Four electrons on a sphere

Four electrons move on a continuous sphere of radius R = 0.2 bohr. In units of R and ħ²/mR², and with angular momenta l, H = Σ½lᵢ² + ΣV over six pairs, with V = 0.2/r along the chord r. E is the lowest level of symmetry ³D°.

Bounds are rounded outwards (lower ones down, upper ones up). Gaps come from the printed numbers.

Shells l = 0, 1, 2, 3, … have energies 0, 1, 3, 6, … This symmetry first occurs in the configuration sp³, and has 1, 1, 3, 5, 3, 1, 6, … multiplets at kinetic energies 3, 4, 6, 7, 8, 9, 10, … So r ≤ 2 gives E ≥ 3 + 6 × 0.1 = 3.6.

In Legendre polynomials 1/r = ΣPₖ and r = 4/3 − (4/5)P₁ − (4/21)P₂ − … By exchange symmetry and angular momentum J, that state and the first of some other symmetries have these numbers of pairs.
pair | J | ⟨1/r⟩ = ⟨P₀⟩ + ⟨P₁⟩ + … | ⟨r⟩ | ³D° | ¹D° | ³P° | ¹P°
sp, antisymmetric | 1 | 1 − 1/3 = 2/3 | 8/5 | 5/2 | 3/2 | 5/2 | 3/2
sp, symmetric | 1 | 1 + 1/3 = 4/3 | 16/15 | 1/2 | 3/2 | 1/2 | 3/2
p², antisymmetric | 1 | 1 + 0 − 1/5 = 4/5 | 48/35 | 3/2 | 3/2 | 3/2 | 3/2
p², symmetric | 0 | 1 + 0 + 2/5 = 7/5 | 44/35 | 0 | 0 | 2/3 | 2/3
p², symmetric | 2 | 1 + 0 + 1/25 = 26/25 | 232/175 | 3/2 | 3/2 | 5/6 | 5/6
For ³D°, first order is 3 + 0.2 × (1.6667 + 0.6667 + 1.2000 + 1.5600), so E ≤ 4.019. Bazley's V ≥ Π(ΠV⁻¹Π)⁻¹Π, with Π projecting on this configuration, puts 1/⟨r⟩ for ⟨1/r⟩, giving 3 + 0.2 × (1.5625 + 0.4688 + 1.0938 + 1.1315) ≈ 3.851. The untouched levels start at 4, so E ≥ 3.851.

Projecting V + c on all products under a kinetic cut leaves the others above cut − 6c. For example 1/(V + 3.4) ≈ 0.279 − 0.0133P₁ − 0.0118P₂ − 0.0106P₃ − … Against Rayleigh–Ritz there, relative to the Coulomb shift 1.00:
cut | multiplets | c | lower | upper | gap | time
6 | 2 | 0.3 | 3.927 | 4.012 | 8.5% | 20 ms
7 | 5 | 0.4 | 3.947 | 4.008 | 6.1% | 30 ms
11 | 20 | 1.1 | 3.973 | 4.004 | 3.1% | 0.11 s
15 | 49 | 1.8 | 3.983 | 4.002 | 1.9% | 0.29 s
19 | 105 | 2.4 | 3.986 | 4.002 | 1.6% | 0.68 s
25 | 217 | 3.4 | 3.989 | 4.002 | 1.3% | 2.2 s
At the last cut c = 0 would give 3.969. Altogether 3.989 ≤ E ≤ 4.002. In the trial state's main configurations, the projected (and trial) state has weight 0.993 (0.991) in sp³, 0.006 (0.007) in s²pd and 0.001 (0.001) in p³d, and its pairs average P₁ ≈ −0.131 (−0.132), P₂ ≈ −0.045 (−0.046) and P₃ ≈ −0.001 (−0.001).

The same method encloses those other symmetries' lowest levels.
symmetry | first in | first order | lowest level | against E
¹D° | sp³ | 3 + 0.2 × (1.0000 + 2.0000 + 1.2000 + 1.5600) ≈ 4.152 | [4.104, 4.126] | 0.102 to 0.137 above
³P° | sp³ | 3 + 0.2 × (1.6667 + 0.6667 + 1.2000 + 0.9333 + 0.8667) ≈ 4.067 | [4.029, 4.052] | 0.027 to 0.063 above
¹P° | sp³ | 3 + 0.2 × (1.0000 + 2.0000 + 1.2000 + 0.9333 + 0.8667) ≈ 4.200 | [4.148, 4.177] | 0.146 to 0.188 above